Anisotropic Rabi model: seventh level of a sector

A doublet (σz = ±1, σ₊ = σ₋† = |↑⟩⟨↓|) couples to an untruncated oscillator a. In units of a's quantum,
H = a†a + 0.5σz + 0.6(aσ₊ + a†σ₋) + (a†σ₊ + aσ₋).
Enclose the seventh-lowest eigenvalue E among the states that H connects to |0,↑⟩ (no quanta).

Bounds are rounded outwards (lower ones down, upper ones up). Gaps come from the printed numbers.

aσ₋ annihilates |0,↑⟩, and a†σ₋ and a†σ₊ alternately generate |0,↑⟩, |1,↓⟩, |2,↑⟩, |3,↓⟩, |4,↑⟩, …. In this chain d(n) = ⟨n|H|n⟩ and β(n) = ⟨n−1|H|n⟩², counting sites from 0.
|2j,↑⟩: d(2j) = 2j + 0.5, β(2j) = 2j.
|2j+1,↓⟩: d(2j+1) = (2j+1) − 0.5 = 2j + 0.5, β(2j+1) = 0.36(2j+1).
Thus d = 0.5, 0.5, 2.5, 2.5, 4.5, 4.5, 6.5, 6.5, … and β = 0, 0.36, 2, 1.08, 4, 1.8, 6, 2.52, ….

For any weight q > 0, a link can lower the energy by at most qψ(n)² + (β/q)ψ(n−1)², by a completed square. So H ≥ diag R, with R(n) = d(n) − q(n) − β(n+1)/q(n+1) and q(0) = 0. For the tail, q(2j) = 0.4(2j) and q(2j+1) = 0.2(2j+1) give
R(2j) = 2j + 0.5 − 0.4(2j) − 1.8 = 1.2j − 1.3,
R(2j+1) = 2j + 0.5 − 0.2(2j+1) − 2.5 = 1.6j − 2.2.
Beyond site 15, R(n) ≥ R(16) = 8.3 ≥ x = 5.579, so there the pivots of H − x, eliminated inwards by p(n) = d(n) − x − β(n+1)/p(n+1), are at least q(n). From q(16) = 6.4, rounding down:
p(15): 8.921 − 16/6.4 → 6.421
p(14): 8.921 − 5.4/6.421 → 8.08
p(13): 6.921 − 14/8.08 → 5.188
p(12): 6.921 − 4.68/5.188 → 6.018
p(11): 4.921 − 12/6.018 → 2.926
p(10): 4.921 − 3.96/2.926 → 3.567
p(9): 2.921 − 10/3.567 → 0.117
p(8): 2.921 − 3.24/0.117 → −24.772
p(7): 0.921 + 8/24.772 → 1.243
p(6): 0.921 − 2.52/1.243 → −1.107
p(5): −1.079 + 6/1.107 → 4.341
p(4): −1.079 − 1.8/4.341 → −1.494
p(3): −3.079 + 4/1.494 → −0.402
p(2): −3.079 + 1.08/0.402 → −0.393
p(1): −5.079 + 2/0.393 → 0.01
p(0): −5.079 − 0.36/0.01 → −41.079
With six negative pivots, Sylvester's law of inertia allows at most six levels below x, so E ≥ 5.579.

Cutting the chain after site 15 can only raise each level (Ritz). At x = 5.581, rounding up:
p(15): 8.919 → 8.919
p(14): 8.919 − 5.4/8.919 → 8.314
p(13): 6.919 − 14/8.314 → 5.236
p(12): 6.919 − 4.68/5.236 → 6.026
p(11): 4.919 − 12/6.026 → 2.928
p(10): 4.919 − 3.96/2.928 → 3.567
p(9): 2.919 − 10/3.567 → 0.116
p(8): 2.919 − 3.24/0.116 → −25.012
p(7): 0.919 + 8/25.012 → 1.239
p(6): 0.919 − 2.52/1.239 → −1.114
p(5): −1.081 + 6/1.114 → 4.305
p(4): −1.081 − 1.8/4.305 → −1.499
p(3): −3.081 + 4/1.499 → −0.412
p(2): −3.081 + 1.08/0.412 → −0.459
p(1): −5.081 + 2/0.459 → −0.723
p(0): −5.081 + 0.36/0.723 → −4.583
Seven are negative, so E < 5.581.

Likewise, with more digits and enough sites to converge, for levels 1 to 8:
level | uncoupled | lower | upper
1 | 0.5 | −0.5947 | −0.5946
2 | 0.5 | 0.5725 | 0.5726
3 | 2.5 | 1.0483 | 1.0484
4 | 2.5 | 2.3779 | 2.3780
5 | 4.5 | 3.4660 | 3.4661
6 | 4.5 | 4.0819 | 4.0820
7 | 6.5 | 5.5798 | 5.5799
8 | 6.5 | 6.1219 | 6.1220
Levels 2 and 3 stay at least 0.475 apart.

Levels 6 to 8 have the mean spacing D ≈ 1.02. Each row is a separate certificate, whose pivots keep more digits than the worked ones.
last site kept | lower (pivots) | upper (chain cut there) | gap/D | time
6 | 2.60 (tail) | 8.34 | 5.6 | 3 ms
8 | 4.20 (tail) | 6.05 | 1.8 | 3 ms
10 | 5.45 | 5.82 | 0.36 | 3 ms
13 | 5.574 | 5.587 | 0.013 | 4 ms
16 | 5.579783 | 5.579820 | 3.6e-5 | 4 ms
19 | 5.579808352 | 5.579808372 | 2.0e-8 | 4 ms
(tail): set by the least R further out.

The uncertified eigenvector's largest weights are 28% on |9,↓⟩, 22% on |10,↑⟩ and 12% on |4,↑⟩, with ⟨a†a⟩ ≈ 8.09 and ⟨σz⟩ ≈ −0.116.